Proving the ground-state spin of a dimer of face-sharing t₂g ions with seven electrons as Hund's coupling varies

The cluster has six orbitals and seven electrons, with model parameters in eV:
- ion A: orbitals a, e and e′ at ε = 0; U = 3, J = 0.7
- ion B: orbitals a, e and e′ at ε = −1; U = 3, J = 0.7
Each atom has Σ εᵢnᵢ + U Σ nᵢ↑nᵢ↓, plus Kanamori's (U − 5J/2)nᵢnⱼ − 2J Sᵢ·Sⱼ + J(c†ᵢ↑c†ᵢ↓cⱼ↓cⱼ↑ + h.c.) for each pair of its orbitals. The hopping −t Σσ (c†ᵢσ cⱼσ + h.c.) has t = 0.4 for A(a)–B(a); t = −0.1 for A(e)–B(e) and A(e′)–B(e′).

Let H(λ) be this Hamiltonian with J multiplied by λ. E(S) is the finite model's lowest energy with seven electrons and total spin S. Which spin is lowest at each point of 0.2 ≤ λ ≤ 1?

Lower bounds are rounded down, intervals where the spin is proved are rounded inwards, and those that contain a crossing outwards. Percentages come from the printed intervals.

Values on a grid prove nothing in between, but each E is a minimum of functions linear in λ, and so is concave. It therefore lies above the chord through any two lower bounds, between their points, and below the straight line ⟨H(λ)⟩ of any one trial state, whose slope is that state's energy of the J terms per unit λ. The lower bounds below come from verified Cholesky factorizations (the numbers of multiplets are 210 for S = 1/2 and six for S = 5/2; 0.1 s in all), and the lines from the lowest state at each point, rounded upwards.

λ | E(1/2) ≥ | line above E(1/2) | E(5/2) ≥ | line above E(5/2) | other spins ≥
0.2 | 19.7108 | 22.721 − 15.0506λ | 19.7796 | 22.8597 − 15.3999λ | 19.7561
0.5 | 15.1490 | 22.793 − 15.2877λ | 15.1596 | 22.8597 − 15.3999λ | 15.1814
0.62 | 13.3126 | 22.8092 − 15.3169λ | 13.3116 | 22.8597 − 15.3999λ | 13.3384
1 | 7.4822 | 22.8441 − 15.3617λ | 7.4596 | 22.8597 − 15.3999λ | 7.4970

The lines above E(1/2) from λ = 0.2 and 0.5 meet at λ ≈ 0.30367, at a height of 18.1506. The nearest rival chord, under the other spins, is at 18.1752 there and clears both ends too, so S = 1/2 on that whole interval. Between λ = 0.5 and 0.62, the chord under E(5/2) minus the line 22.793 − 15.2877λ above E(1/2) goes from 0.01045 to −0.003026, which gives S = 1/2 from 0.5 up to 0.593. The points were chosen one at a time, each near the middle of a long stretch that was still open. Using every interval's chords and the lines from its two ends, they decide this much:

point added | proved | share of the range left open
0.2 and 1 | S = 1/2 on (0.2, 0.365); S = 5/2 on (0.804, 1) | 55%
0.5 | S = 1/2 on (0.2, 0.593); S = 5/2 on (0.663, 1) | 8.8%
0.62 | S = 1/2 on (0.2, 0.6064); S = 5/2 on (0.6114, 1) | 0.63%

The doublet and the sextet cross somewhere in 0.6064 ≤ λ ≤ 0.6114. At λ = 0.62 their lines' slopes are −15.3169 and −15.3999, so raising λ favours the sextet.